Free energy of a sixteen-vertex model on the square lattice

Each edge of the infinite square lattice is empty (0) or carries a bond (1). A vertex has Boltzmann weight 2 with one bond; 3 with two bonds in line, two bonds at a right angle or four bonds; and is otherwise forbidden. Bound κ = lim Z^(1/N), where Z sums these weights on a rectangle of N vertices, with the outgoing edges free. The free energy per vertex is −kT ln κ.

Bounds are rounded outwards (lower ones down, upper ones up). Gaps and percentages come from the printed numbers.

Let λₙ and μₙ be the growth factors of Z per row on an open strip and on a cylinder, with rows of n vertices. Building Z column by column instead uses a matrix S that is symmetric, because the weights are mirror symmetric. Rayleigh's principle for S, with half of a strip as trial vector, gives κ^(n−m) ≥ λₙ/λₘ for even m < n, and tr Sⁿ gives κⁿ ≤ μₙ for even n (Calkin–Wilf).

Each growth factor is the top eigenvalue of a transfer matrix T, in which a row stands for the n edges that lead to the next. Rows equivalent under spatial symmetry form one class. Entry (i, j) sums the weights of all rows of class j that can follow one of class i. Rows that are forbidden, or that nothing can follow, are left out.

With no vertices a row is one free edge, so λ₀ = 2.
Strip of 1, on 0, 1: T = [7 8; 8 6], so λ₁ = (13 + √257)/2 ≈ 14.516.
Strip of 2, on 00, 01, 11: T = [29 50 34; 25 55 24; 34 48 18] has the characteristic factor x³ − 102x² − 451x + 9178, so λ₂ ≈ 105.45.
Cylinder of 2, joined both ways round, on 00, 01, 11: T = [17 24 22; 12 31 6; 22 12 18] has the characteristic factor x³ − 66x² + 547x + 5590, so μ₂ ≈ 53.937.
Strip of 3, on 000, 001, 010, 011, 101, 111: T = [115 214 68 226 87 140; 107 174 113 215 75 102; 68 226 87 150 140 102; 113 215 75 165 102 72; 87 150 140 204 63 72; 140 204 102 144 72 54] maps (39, 36, 35, 34, 33, 33) to (29744, 27543, 26919, 26124, 25084, 25428), so 25084/33 ≤ λ₃ ≤ 25428/33. Numerically, λ₃ ≈ 766.05.
Cylinder of 3, on 000, 001, 011, 111: T = [63 132 153 62; 44 153 134 66; 51 134 159 18; 62 198 54 54] maps (59, 57, 52, 54) to (22545, 21849, 19887, 20668), so 22545/59 ≤ μ₃ ≤ 21849/57. Numerically, μ₃ ≈ 382.78.
Strip of 4, on 0000, 0001, 0010, 0011, 0101, 0110, 0111, 1001, 1011, 1111: T = [461 842 608 950 456 397 902 397 798 586; 421 742 703 720 603 451 925 321 600 420; 304 703 742 772 772 204 678 399 847 420; 475 720 772 847 600 339 645 261 645 306; 228 603 772 600 847 339 645 339 645 306; 397 902 408 678 678 261 450 586 840 306; 451 925 678 645 645 225 495 420 612 216; 397 642 798 522 678 586 840 261 450 306; 399 600 847 645 645 420 612 225 495 216; 586 840 840 612 612 306 432 306 432 162] maps (37, 34, 34, 33, 31, 32, 31, 32, 30, 30) to (206733, 191139, 188110, 182579, 171464, 178055, 173294, 177717, 166183, 168766), so 171464/31 ≤ λ₄ ≤ 168766/30. Numerically, λ₄ ≈ 5565.0.
Cylinder of 4, on 0000, 0001, 0011, 0101, 0111, 1111: T = [257 720 964 144 840 322; 180 743 684 342 781 186; 241 684 781 306 588 198; 72 684 612 475 588 198; 210 781 588 294 675 54; 322 744 792 396 216 162] maps (45, 40, 39, 36, 36, 37) to (125299, 111806, 108174, 100062, 100504, 103164), so 108174/39 ≤ μ₄ ≤ 111806/40. Numerically, μ₄ ≈ 2785.9.

Each eigenvalue lies between a Rayleigh quotient and the largest ratio (Tv)ᵢ/vᵢ of a positive vector (Collatz–Wielandt), and what follows uses those enclosures unrounded, or the exact values. The table takes the best m, and gives the least gap so far in ln κ over the estimated entropy, Δ ≈ 1.00 per vertex.
n | m | κ ≥ | κ ≤ | gap/Δ | time
1 | 0 | 7.2578 | – | – | <0.01 s
2 | 0 | 7.2612 | 7.3442 | 1.1% | <0.01 s
3 | 2 | 7.2644 | – | 1.1% | <0.01 s
4 | 2 | 7.26450 | 7.26509 | 0.0081% | <0.01 s
5 | 4 | 7.26452 | – | 0.0078% | <0.01 s
6 | 4 | 7.2645299 | 7.2645365 | 9.1×10⁻⁵% | <0.01 s
7 | 6 | 7.2645302 | – | 8.7×10⁻⁵% | <0.01 s
8 | 6 | 7.264530299 | 7.264530386 | 1.2×10⁻⁶% | <0.01 s
9 | 8 | 7.264530302 | – | 1.2×10⁻⁶% | <0.01 s
10 | 8 | 7.2645303027 | 7.2645303041 | 1.9×10⁻⁸% | <0.01 s

Parity matters here: λ₂/λ₁ = 7.26470 exceeds κ and μ₃^(1/3) = 7.2608 is below κ. In ln κ, the row n = 4 lies 0.00042% of Δ below the best lower bound and 0.0077% above the best upper one, whereas the naive λ₄^(1/4) = 8.637 lies 17% above the upper.

Altogether 1.98300364286 ≤ ln κ ≤ 1.98300364306. Averaging each vertex weight independently, like Pauling, gives κ ≈ 4 × 29/16 = 7.2500, whose logarithm lies 0.20% of Δ below the lower bound.